A Delsarte–Yudin test of the axes through the matrices of PGL(2, 3) as a ground state of 1/r² on ℝP⁸

N = 24 undirected axes in ℝ⁹ act as classical particles. Two at an angle θ have the distance r = sin θ. The energy E sums 1/r² over all 276 pairs, and E₀ is its minimum. The candidate is the axes through the Möbius maps of the projective line over GF(3), as orthogonal 3×3 matrices on the vectors of zero sum, scaled to unit Frobenius norm.

Bounds are rounded outwards (lower ones down, upper ones up). Unlike other decimals, differences from a bound (also as percentages) use its printed value.

If g⁻¹g′ fixes j points, the inner product of g and g′ is (j − 1)/3. Besides the identity, the group has 9 elements with j = 0, 8 elements with j = 1, 6 elements with j = 2. For axes these inner products are squared.

With t = cos²θ, a pair has f(t) = 1/(1 − t). The zonal polynomials of ℝP⁸ are P₁ = (9t − 1)/8, P₂ = (143t² − 66t + 3)/80, P₃ = (221t³ − 195t² + 39t − 1)/64, … Decimals are calculated from unrounded values, and then rounded.
t | partners n | f | P₁ | P₂ | P₃
0 | 8 | 1 | −1/8 | 3/80 | −1/64
1/9 | 15 | 9/8 | 0 | −13/405 | 14/729
So E/N = ½ Σ n f = 199/16. The candidate's structure factors S_k = 1 + Σ n P_k are S₁ = 0, S₂ = 221/270, S₃ = 2261/1944, so it's a 1-design. Any configuration's S_k are sums of squares, and for h = Σ c_k P_k,
2E/N = 24c₀ − h(1) + Σ n (f − h) + Σ_(k≥1) c_k S_k.
A bound needs h ≤ f and c₁, c₂, … ≥ 0.

Interpolating f at its own 0, 1/9, 1/9 gives Newton coefficients 1, 9/8, 81/64, and h = 101/88 + (145/104) P₁ + (405/572) P₂. It proves E₀/N ≥ 12.1477, and misses the candidate by (c₂S₂)/2 ≈ 0.290.

With S₁ = 0 the 23 partners have the mean t = 5/69, so Jensen's inequality suggests a tangent there. At t = 5/69, f = 69/64 and f′ = 4761/4096, so the tangent is h = 575/512 + (529/512) P₁. The slack f − h = (4761/4096)(t − 5/69)²/(1 − t) is nonnegative on [0, 1). Hence E₀/N ≥ (24c₀ − h(1))/2 = (24 × 575/512 − 69/32)/2, and
12.3984 ≤ E₀/N ≤ 12.4375.

These bounds differ by 0.0391, which is 4.0% of the 0.979 saved over random positions. Of the slack, 62.5% comes from t = 0 and 37.5% from t = 1/9. The candidate is not a ground state: numerical descent reaches a verified E/N ≤ 12.4027, which is below the candidate's E/N by 0.0348, or 89% of the gap. So 12.3984 ≤ E₀/N ≤ 12.4027.